The ⁴Q terms of g⁹ with a reversed quadrupole force: a test of Hund's first rule by pair counting

Nine electrons occupy the 18 states of one l = 4 shell, without spin–orbit coupling. With n_λ the number of pairs of orbital angular momentum λ,
H = 79 n₀ − 100 n₁ − 46 n₂ − 53 n₃ + 23 n₄ + 31 n₅ + 72 n₆ − 2 n₇ − 38 n₈,
scaled and rounded from Coulomb repulsion on a sphere's surface, with the monopole part dropped and the quadrupole part reversed. Bound E, the lowest of the 16 ⁴Q terms, and compare it with the term that Hund's rules pick.

Bounds are rounded outwards (lower ones down, upper ones up), and the certificate's collected terms down. Gaps and percentages come from the printed numbers.

Hund's term ¹⁰S occurs once and contains the determinant with m = 4, …, −4 up. That has n₁ = 3, n₃ = 7, n₅ = 11 and n₇ = 15, so E(¹⁰S) = −360.

Minimizing ⟨H⟩ over mean n_λ ≥ 0, under conditions that every state obeys, bounds E from below. Of the 36 pairs, spin 3/2 makes Y = n₁ + n₃ + n₅ + n₇ = S(S + 1)/2 + 3·9·7/8 = 51/2 triplets. L = 12 fixes X = 2 n₁ + 6 n₂ + 12 n₃ + 20 n₄ + 30 n₅ + 42 n₆ + 56 n₇ + 72 n₈ at 156 + 9·7·20 = 1416. So E ≥ −1843.8, at n₁ = 128/9, n₇ = 203/18 and n₈ = 21/2. The squares of the charge and spin multipoles of rank k ≤ 8 can't be negative: G_k = 9 + 2 Σ R_k n_λ ≥ 0 and G′_k = 27 + 2 (Σ_(λ odd) − 3 Σ_(λ even)) R_k n_λ ≥ 0, with the 6j symbol R_k = 9(−1)^λ{4 4 λ; 4 4 k}. With v particles unpaired (the seniority), the quasi-spin Casimir gives n₀ = (9 − v)(11 − v)/36. The levels divide into 2 with v = 5, 7 with v = 7 and 7 with v = 9, so n₀ ≤ 2/3.

Each step imposes the violated condition that raises the bound most. Only the closest runners-up are named, and bounds come from the unrounded minima.
1. G₈ = 9 + (24310 n₀ − 19448 n₁ + 12376 n₂ − 6188 n₃ + 2380 n₄ − 680 n₅ + 136 n₆ − 17 n₇ + n₈)/12155 is −13.8 there. Imposing G₈ ≥ 0 gives E ≥ −1344.0, at n₁ ≈ 0.106, n₃ ≈ 17.32, n₇ ≈ 8.07 and n₈ = 21/2. In its place, G′₁ (which was −41) would give −1493.3, G′₃ (which was −20) would give −1520.9 and G₃ (which was −17) would give −1574.4.
2. G′₂ = 27 − (4620 n₀ − 1309 n₁ + 2649 n₂ − 334 n₃ − 690 n₄ + 665 n₅ − 2373 n₆ + 392 n₇ + 2352 n₈)/770 is −1.49 there. Imposing G′₂ ≥ 0 gives E ≥ −1310.7, at n₁ ≈ 0.199, n₃ ≈ 17.04, n₆ ≈ 0.253, n₇ ≈ 8.26 and n₈ ≈ 10.25. In its place, G₄ (which was −12) would give −1330.6, G′₁ (which was −41) would give −1331.8 and G₇ (which was −8.7) would give −1338.1.
3. G₄ = 9 + (2002 n₀ + 1001 n₁ − 299 n₂ − 949 n₃ − 467 n₄ + 581 n₅ + 721 n₆ − 784 n₇ + 196 n₈)/1001 is −11.2 there. Imposing G₄ ≥ 0 gives E ≥ −1306.5, at n₁ ≈ 6.30, n₂ ≈ 3.36, n₃ ≈ 4.56, n₆ ≈ 0.185, n₇ ≈ 14.64 and n₈ ≈ 6.96. In its place, G′₁ (which was −40) would give −1306.9.
4. G₃ = 9 − (770 n₀ + 539 n₁ + 167 n₂ − 191 n₃ − 365 n₄ − 245 n₅ + 119 n₆ + 392 n₇ − 196 n₈)/385 is −10.4 there. Imposing G₃ ≥ 0 gives E ≥ −1148.1, at n₁ ≈ 4.31, n₂ ≈ 1.89, n₃ ≈ 7.64, n₅ ≈ 2.33, n₆ ≈ 0.471, n₇ ≈ 11.22 and n₈ ≈ 8.14. In its place, G′₃ (which was −0.55) would give −1297.1.
5. G′₁ = 27 + (60 n₀ − 19 n₁ + 51 n₂ − 14 n₃ + 30 n₄ − 5 n₅ − 3 n₆ + 8 n₇ − 48 n₈)/10 is −14 there. Imposing G′₁ ≥ 0 gives E ≥ −956.4, at n₁ ≈ 4.02, n₂ ≈ 2.00, n₃ ≈ 5.80, n₄ ≈ 1.44, n₅ ≈ 3.40, n₇ ≈ 12.27 and n₈ ≈ 7.06.
Now all 16 hold. For a certificate, subtract the conditions with rounded multipliers, collect terms, and give all 36 pairs the lowest coefficient:
H ≥ H − 6.0001 G′₂ − 25.514 G₄ − 41.236 G₃ − 16.527 G′₁ − 44.694 (Y − 51/2) − 1.7849 (X − 1416)
≥ 2458.133 + 47.282 n₀ − 94.847 n₁ − 94.848 n₂ − 94.847 n₃ − 94.847 n₄ − 94.846 n₅ − 22.131 n₆ − 94.847 n₇ − 94.845 n₈
≥ 2458.133 − 36·94.848 ≥ −956.4.

The best ⁴Q vector in 49 determinants, with n_λ ≈ 0.22, 2.59, 1.32, 4.80, 1.40, 6.62, 2.28, 11.48, 5.28, gives E ≤ −379.3. Its excess of 577.1 over −956.4 comes from the certificate's terms (multiplier times value in the unrounded state), led by 72.717·2.28 for n₆ (29%), 16.527·7.46 for G′₁ (21%), 41.236·2.57 for G₃ (18%), 25.514·3.97 for G₄ (18%) and 6.0001·8.20 for G′₂ (9%). The linear program (4 ms) leaves a gap of 2990% of 19.3, that vector's distance to ¹⁰S. For O cubic in the fermion operators, O†O + OO† ≥ 0 has no three-body part. These T1 and T2 conditions (0.1 s) raise the bound to −520.4 (gap 731%).
So −160.4 ≤ E − E(¹⁰S) ≤ −19.3, with the lower bound from the run with T1 and T2, whose own certificate isn't printed. The trial state proves that ¹⁰S isn't the ground term.

Lower and upper bounds on the lowest term of each of these types, measured from ¹⁰S:
term | how many | linear program | + T1, T2 | at most
⁴L | 35 | −746.3 | −320.2 | −159.3
⁴M | 32 | −714.2 | −286.1 | −102.3
⁴N | 26 | −678.5 | −248.2 | −112.0
⁴O | 20 | −639.2 | −206.3 | −27.1
⁴Q | 16 | −596.4 | −160.4 | −19.3
⁴R | 11 | −550.0 | −110.3 | 65.1
⁴T | 7 | −494.2 | −55.8 | 73.9
⁴U | 5 | −428.5 | 3.5 | 147.1
⁴V | 3 | −358.3 | 68.1 | 194.1